The spin population of C7 in the isoalloxazine radical anion from energy bounds alone

The isoalloxazine radical anion, C₁₀H₆N₄O₂⁻, has the SMILES O=c1nc2[nH]c3ccccc3nc-2c(=O)[nH]1 when neutral, whose order numbers its heavy atoms. It is held planar, with these (y, z) in Å: O1 (−1.49, 4.71), C2 (−0.88, 3.63), N3 (−1.49, 2.40), C4 (−0.70, 1.33), N5 (−1.35, 0.11), C6 (−0.68, −1.11), C7 (−1.35, −2.33), C8 (−0.63, −3.53), C9 (0.77, −3.50), C10 (1.44, −2.29), C11 (0.76, −1.05), N12 (1.45, 0.12), C13 (0.73, 1.28), C14 (1.42, 2.57), O15 (2.63, 2.76), N16 (0.53, 3.65). Hydrogens lie on the outer bisectors, with N–H = 1.01 Å and C–H = 1.09 Å. Ĥ is the Coulomb Hamiltonian of 19 π electrons (92 more are frozen) in 11 orbitals: π₁² π₂² π₃² π₄² π₅² π₆² π₇² π₈² π₉² π₁₀¹ of Hartree–Fock (ROHF) in 6-31G, and the lowest of the 6 virtual π combinations closest to the STO-3G space. Its rounded integrals define a finite-basis problem, not the continuum one. Energies are in mEh, with totals counted from E(ROHF) = −749.443 Eh. The spin-averaged Fock levels are π₁ −506, π₂ −461, π₃ −405 (23% on O15), π₄ −382, π₅ −325, π₆ −281 (22% on N3), π₇ −263 (41% on N16), π₈ −220 (29% on C7), π₉ −180 (26% on N3), π₁₀ 47 (56% on N12) and π₁₁ 310 (22% on C4). Percentages are uncertified weights of orbitals on atoms and, below, of vectors in excitations i → a of the ROHF determinant (only the largest are listed).

ψ is the lowest of 440 ²A″ states (in Cs), and A is the spin population of C7, n↑ − n↓ on that atom for the largest S_z. Operators are projected on these states. Atomic orbitals are the valence STO-3G functions, projected on all valence π orbitals, inactive ones included, and Löwdin-orthogonalized. Enclose ⟨A⟩ in ψ from the concavity of the lowest energy of Ĥ + λA, using a sharp floor under the second level and these trial states, found anew at each λ in fixed orbitals: Ritz vectors in the Hartree–Fock determinant's Krylov spaces. Bounds are rounded outwards. Widths are taken from the printed bounds; other table entries, intermediate steps and diagnostics use unrounded values.

As exceptions, the worked example's bounds on ⟨A⟩, its δ, each λ* and ratios quoted in the text come from the printed numbers. The Ritz bound U is rounded up, and Temple's L down.

The ROHF value is 0.00562. A's spectrum lies between A₋ = −0.58 and A₊ = 0.58. With ψ as a trial state, the lowest ²A″ level of Ĥ + λ(A − 0.01) obeys E₀(λ) ≤ E₀(0) + λ(⟨A⟩ − 0.01). So ⟨A⟩ is enclosed by a Ritz bound U ≥ E₀(0) and Temple's L = E − σ²/(β − E) ≤ E₀(±λ), where E and σ are a trial state's mean energy and spread. β is the second level (at λ = 0, 77% π₁₀ → π₁₁) rounded down, and is proved by an untimed Cholesky factorization after lifting the lowest state. λ is in mEh.

Krylov 4 (4 functions) has U = −9.091. At λ = 100, L = −9.9166 − 6.2066²/(166 + 9.9166) ≈ −10.136, so ⟨A⟩ ≥ 0.01 + (−10.136 + 9.091)/100 ≈ −0.0005. At λ = −50, L = −8.8805 − 5.1164²/(164 + 8.8805) ≈ −9.032, so ⟨A⟩ ≤ 0.01 + (−9.091 + 9.032)/50 ≈ 0.0089.
λ | E | σ | β | L | ⟨A⟩
−200 | −9.338 | 9.47 | 156 | −9.882 | ≤ 0.0140
−100 | −8.830 | 5.74 | 163 | −9.022 | ≤ 0.0094
−50 | −8.880 | 5.12 | 164 | −9.032 | ≤ 0.0089
−20 | −8.989 | 5.09 | 164 | −9.140 | ≤ 0.0125
−10 | −9.037 | 5.13 | 165 | −9.189 | ≤ 0.0198
0 | −9.091 | 5.18 | 165 | −9.246 | –
20 | −9.216 | 5.34 | 165 | −9.380 | ≥ −0.0045
50 | −9.442 | 5.63 | 165 | −9.625 | ≥ −0.0007
100 | −9.917 | 6.21 | 166 | −10.136 | ≥ −0.0005
200 | −11.183 | 7.33 | 166 | −11.487 | ≥ −0.0020
500 | −16.956 | 12.5 | 163 | −17.818 | ≥ −0.0075

Summed over excited states, the uncertified curvature −E₀″(0) is χ = 2×0.0260²/240 (55% π₈ → π₁₀) + 2×0.0467²/347 (82% π₈ → π₁₁) + 2×0.0303²/364 (69% π₈ → π₁₁) + 2×0.0342²/491 (51% π₄ → π₁₁) + … ≈ 5.86×10⁻⁵. If the uncertainty δ = U − L(0) = 0.155 and χ stayed constant, ±λ would give a width of 2δ/λ + χλ, which is least, 0.0085, at λ* = √(0.310/(5.86×10⁻⁵)) ≈ 73. Of the actual 0.0094, rounding aside, about 45% comes from curvature, 36% from the errors of L and the rest from the error of U. Upper bounds E cannot replace L: doing so at λ = ±2 would claim [0.004268, 0.004380], and miss the true 0.004207.

For each trial space, trying round λ in a range set by λ*, the excitation gap and A's spread, and with the width in units of 0.00141, the distance from ROHF's 0.00562 to the uncertified true 0.00421:
trial | dimension | ms each | δ | λ* | best λ tried | lower | upper | width
ROHF | 1 | <0.1 | 50 | 1300 | 1000, −200 | −0.14 | 0.29 | 300
Krylov 2 | 2 | 0.7 | 4.7 | 400 | 500, −200 | −0.022 | 0.041 | 45
Krylov 4 | 4 | 1 | 0.15 | 73 | 100, −50 | −0.0005 | 0.0089 | 6.7
Krylov 6 | 6 | 1 | 0.034 | 34 | ±50 | 0.0021 | 0.0065 | 3.1
Krylov 8 | 8 | 2 | 0.0036 | 11 | ±10 | 0.0035 | 0.0049 | 0.99
Krylov 12 | 12 | 2 | 4.8×10⁻⁵ | 1.3 | ±1 | 0.00412 | 0.00429 | 0.12

From Krylov 4 to Krylov 12, δ shrinks 3100-fold and the width 55-fold. The ROHF value, 0.005625, is first excluded by Krylov 8, and Krylov 12 proves that correlation in this space lowers ⟨A⟩ by 0.00133 to 0.00151. ⟨A⟩ is positive, as Krylov 6 is the first to prove. Of the uncertified shift, −0.00141, changes of spin occupation (chiefly π₈ +0.002 and π₁₀ −0.006) supply 0.00062. The other −0.00203 is off-diagonal, A_pq times the spin density matrix, with its largest terms from π₈–π₁₁ (2×0.0805×(−0.0152) ≈ −0.0024), π₅–π₁₁ (2×0.0423×0.0117 ≈ 0.00099) and π₈–π₁₀ (2×0.0402×0.00627 ≈ 0.00050).